Delsarte–Yudin bounds for 30 particles on the sphere S⁴ with the Hertzian repulsion max(0, 1 − r/1.4)^(5/2)

N = 30 classical particles lie on the unit sphere in ℝ⁵, and r is the chord between two. The energy E sums max(0, 1 − r/1.4)^(5/2) over all 435 pairs, and E₀ is its minimum. Particles may coincide.

Bounds are rounded outwards (lower ones down, upper ones up). Gaps and the slack on the trial come from the printed bounds, and shares of the slack are rounded so that they add up.

Write max(0, 1 − r/1.4)^(5/2) as f(t), with t = x·y = 1 − r²/2. The zonal polynomials of S⁴ are P₁ = t, P₂ = (5t² − 1)/4, P₃ = (7t³ − 3t)/4, P₄ = (21t⁴ − 14t² + 1)/8, P₅ = (33t⁵ − 30t³ + 5t)/8, … By the addition theorem, each structure factor S_k = 1 + (1/15) Σ_pairs P_k(t) is a sum of squares. For h = Σ c_k P_k,
E = 450 c₀ − 15 h(1) + Σ_pairs (f − h) + 15 Σ_(k≥1) c_k S_k,
so E₀ ≥ 450 c₀ − 15 h(1) if h ≤ f and c₁, c₂, … ≥ 0. Numerically f = 0.0260 + 0.0925 P₁ + 0.153 P₂ + 0.158 P₃ + 0.114 P₄ + 0.0669 P₅ + 0.0454 P₆ + 0.0405 P₇ + 0.0340 P₈ + … No coefficient with 1 ≤ k ≤ 20 is below −10⁻⁵.

Linear programs find h, and interval arithmetic proves h ≤ f. The dual optimum (uncertified) gives a particle w partners at each contact point t, and its first negative S_k shows the least degree worth trying next. Up to degree 1 nothing beats h = 0 noticeably.
degree | t (w) with w ≥ 0.01 | f(t) | lower bound | next S_k ≤ −0.002 (k ≤ 20) | seconds
2 | −1 (4.5), 0.143 (24.5) | 0, 0.001 | 0.39 | S₃ = −6.0 | 0.09
3 | −0.5 (12.8), 0.333 (16.2) | 0, 0.013 | 3.122 | S₄ = −1.5 | 0.1
4 | −1 (1), −0.378 (14), 0.378 (14) | 0, 0, 0.019 | 3.913 | – | 0.05

The best of 300 descents has, numerically, 2 kinds of site (18 + 12). Its pairs lie at t = −1 (×15), −0.427 (×18), −0.420 (×36), −0.411 (×72), −0.370 (×36), −0.290 (×36), −0.141 (×12), 0.141 (×12), 0.290 (×36), 0.370 (×36), 0.411 (×72), 0.420 (×36), 0.427 (×18), where f = 0, 0, 0, 0, 0, 0, 0, 0.001030, 0.008534, 0.01748, 0.02395, 0.02561, 0.02695 (at the unrounded t). Its S_k start 0, 0.00038, 0, 0.15, 0, 4.1, 0, 0.85. Its verified energy gives 3.913 ≤ E₀ ≤ 4.081. Relative to the upper bound, the gap is 90% at degree 2, 23% at 3 and 4.1% at 4.

A short certificate is exactly
h = 0.02008 + 0.0734 P₁ + 0.1101 P₂ + 0.0975 P₃ + 0.0406 P₄,
with h ≤ f proved on 22 subintervals. It has h(1) = 0.34168 against f(1) = 1, so E₀ ≥ 3.910. Its slack on the trial is 0.171. From unrounded values, the S_k supply 53.7% of that, including S₄ (53.3%). The table shares out the rest, assigning the trial's pairs to the nearest local minimum of f − h.
t | P₁, P₂, P₃, P₄ | f | h | pairs | share of slack
−1 | −1, 1, −1, 1 | 0 | −0.00012 | 15 | 1.0%
−0.377 | −0.377, −0.072, 0.189, −0.071 | 0 | −1×10⁻⁶ | 210 | 20.5%
0.378 | 0.378, −0.071, −0.189, −0.071 | 0.01864 | 0.01864 | 210 | 24.8%

The same h gives E₀ ≥ 0.01004N² − 0.17084N for every N.
N | lower | upper
28 | 3.087 | 3.305
29 | 3.489 | 3.696
30 | 3.910 | 4.081
31 | 4.352 | 4.538
32 | 4.814 | 4.955